Gap of a frustration-free condensate with 3 modes

N bosons with annihilators a, b, c have the Hamiltonian H/N, where H = B₁†B₁ + B₂†B₂ + B₃†B₃ + B₄†B₄ + B₅†B₅ and
B₁ = a² − ab
B₂ = a² − bc
B₃ = ab − bc
B₄ = ac − c²
B₅ = b² − c²
Bound the least nonzero level Δ as N → ∞.

All bounds are rounded outwards (lower ones down, upper ones up). The percentage width comes from the printed bounds.

H is a sum of positive terms hᵢⱼ, one for each pair of particles. On monomials in the creation operators it acts by differentiation, and is an integer matrix. Two particles: H = [[4,−1,−1], [−2,2,−1], [−2,−1,2]] on a²,ab,bc; H = [[1,0,−2], [0,2,−2], [−1,−2,4]] on ac,b²,c². So a pair term has norm at most 5.562.

Upper bounds. A condensate φ on which every B vanishes has zero energy. Move one boson to an eigenvector of the weighted sum of ∇B∇Bᵀ/|φ|². That state is an eigenstate of H/N up to an error of order 1/√N, so each nonzero eigenvalue x is at least Δ. For example, by amplitudes a:b:c,
1:1:1 has [[7,−3,−4], [−3,6,−3], [−4,−3,7]]/3, x(x − 3)(3x − 11) = 0, so Δ ≤ 3.

Lower bounds. H² sums products of pair terms that coincide (≥ 0), share one particle (T) or are disjoint (R ≥ 0). If T + tR ≥ κH for n particles and some fixed t, averaging over the n-subsets of N particles gives T + tR(n − 3)/(N − 3) ≥ κH(N − 2)/(n − 2). For large N the left side is at most H², so Δ ≥ κ/(n − 2). For n = 3, κ is the least generalized eigenvalue away from the zero mode. On the class of connected states on which H acts:
a³,a²b,a²c,ab²,abc,ac²,b³,b²c,bc²,c³: H = [[12,−2,0,0,−1,0,0,0,0,0], [−6,8,0,−2,−1,0,0,−2,0,0], [0,0,6,0,−1,−2,0,0,−2,0], [0,−2,0,6,0,−2,0,−2,0,0], [−6,−2,−2,0,5,0,0,0,−4,0], [0,0,−2,−2,0,6,0,0,0,−6], [0,0,0,0,0,0,6,0,−2,0], [0,−2,0,−2,0,0,0,6,0,−6], [0,0,−2,0,−2,0,−6,0,8,0], [0,0,0,0,0,−2,0,−2,0,12]], T = [[102,−28,2,4,−10,0,0,4,4,0], [−84,52,2,−14,−5,4,0,−14,4,12], [6,2,20,0,−2,−14,12,0,−14,12], [12,−14,0,26,2,−12,0,−16,0,24], [−60,−10,−4,4,26,4,12,4,−34,0], [0,4,−14,−12,2,28,0,12,4,−78], [0,0,4,0,2,0,24,0,−16,0], [12,−14,0,−16,2,12,0,34,0,−72], [12,4,−14,0,−17,4,−48,0,52,0], [0,4,4,8,0,−26,0,−24,0,102]], κ = −2.262
That proves nothing.

Lower bounds on Δ as n grows. Knabe's version uses only the n-particle gap ε and the pair term's norm, and the other columns are κ/(n − 2):
n | largest matrix | gap ε of H ≥ | Knabe (ε − 5.562)/(n − 2) | t = 0 | t = 1 | t = 100 | seconds
3 | 10 | 1.618 | none | fails (≈ −2.3) | fails (≈ −2.3) | fails (≈ −2.3) | 0.01
4 | 15 | 4.146 | none | fails (≈ −0.85) | 0.142 | 2.30 | 0.02
5 | 21 | 7.596 | 0.678 | 0.0316 | 1.26 | 2.985 | 0.02
7 | 36 | 16.86 | 2.2596 | 0.760 | 2.53 | 2.9932 | 0.03
10 | 66 | 25.94 | 2.54 | 1.18 | 2.71 | 2.9961 | 0.04
15 | 136 | 40.99 | 2.72 | 1.47 | 2.82 | 2.9977 | 0.08
25 | 351 | 71.03 | 2.84 | 1.67 | 2.901 | 2.9987 | 0.6

So 2.9987 ≤ Δ ≤ 3, a width of 0.043% of the upper bound. A worst state (uncertified) at n = 25, t = 100 has mean composition 33:34:33%, against 33:33:33% (100% in all before rounding) for the best condensate above.